Free energy of the three-state Potts ferromagnet on the square lattice with second neighbours

The infinite square lattice with second neighbours has a site at each integer (x,y). Sites that differ by (1,0) or (0,1) share a bond of type 1, and those that differ by (1,−1) or (1,1) share a bond of type 2. Each site has one of the colours a, b, c, and δᵢⱼ is 1 for equal colours and 0 otherwise. The Boltzmann weight has a factor (4/3)^δᵢⱼ for each bond of type 1 and (3/2)^δᵢⱼ for each bond of type 2. Bound κ = lim Z^(1/N), where Z sums these weights on a rectangle of N sites with free boundaries. The free energy per site is −kT ln κ.

Bounds are rounded outwards (lower ones down, upper ones up), and the gaps between them come from the printed numbers.

Let λₙ and μₙ be the growth factors of Z per row on an open strip and on a cylinder, with rows of n sites. Building Z column by column instead uses a matrix S that is symmetric, because the weights are mirror symmetric. Rayleigh's principle for S, with half of a strip as trial vector, gives κ^(n−m) ≥ λₙ/λₘ for odd m < n, and tr Sⁿ gives κⁿ ≤ μₙ for even n (Calkin–Wilf).

Each growth factor is the top eigenvalue of a transfer matrix T. Rows equivalent under spatial symmetry or any permutation of the states form one class. Entry (i, j) sums the weights of all rows of class j that can follow one of class i.

Strip of 1, on a alone: λ₁ = 10/3.
Strip of 2, on aa, ab: 36T = [288 360; 240 349], so λ₂ = (637 + 7√7129)/72 ≈ 17.056.
Cylinder of 2, joined both ways round, on aa, ab: 144T = [2816 2016; 1792 2017], so μ₂ = (4833 + √15089089)/288 ≈ 30.269.
Strip of 3, on aaa, aab, aba, abc: 432T = [10752 20736 6912 6048; 6912 17808 6480 6084; 6144 17280 6499 6180; 5376 16224 6180 6136] maps (40, 33, 32, 30) to (1516992, 1254024, 1209368, 1132272), so 1132272/30 ≤ 432λ₃ ≤ 1254024/33. Numerically, λ₃ ≈ 87.760.
Cylinder of 3, on aaa, aab, abc: 108T = [7424 11232 1944; 3328 8889 1953; 2304 7812 1957] maps (28, 18, 15) to (439208, 282481, 234483), so 234483/15 ≤ 108μ₃ ≤ 282481/18. Numerically, μ₃ ≈ 145.23.

Each eigenvalue lies between a Rayleigh quotient and the largest ratio (Tv)ᵢ/vᵢ of a positive vector (Collatz–Wielandt), and what follows uses those enclosures unrounded, or the exact values. The table takes the best m, and gives the least gap so far in ln κ over the estimated entropy, Δ ≈ 0.97 per site.
n | m | κ ≥ | κ ≤ | gap/Δ | time
2 | 1 | 5.1168 | 5.5018 | 7.5% | <0.01 s
3 | 1 | 5.1310 | – | 7.2% | <0.01 s
4 | 3 | 5.1504 | 5.1920 | 0.83% | <0.01 s
5 | 3 | 5.1509 | – | 0.82% | <0.01 s
6 | 5 | 5.1517 | 5.1591 | 0.15% | 0.01 s
7 | 5 | 5.1518 | – | 0.15% | 0.01 s
8 | 7 | 5.1518 | 5.1534 | 0.032% | 0.1 s
9 | 7 | 5.1518 | – | 0.032% | 0.09 s
10 | 9 | 5.15188 | 5.15223 | 0.0070% | 0.9 s
11 | 9 | 5.15188 | – | 0.0070% | 1 s
12 | 11 | 5.151883 | 5.151968 | 0.0017% | 13 s

Altogether 1.639362 ≤ ln κ ≤ 1.639379. With all weights raised to the powers 1 ∓ 0.01, μ₁₂ gives κ ≤ 5.117758 and κ ≤ 5.186653. As ln κ is convex in that power, chords to κ ≥ 5.151883 bound its slope, the mean log weight per site: 0.6645 ≤ ⟨ln w⟩ ≤ 0.6727. So the entropy has 0.9666 ≤ ln κ − ⟨ln w⟩ ≤ 0.9749.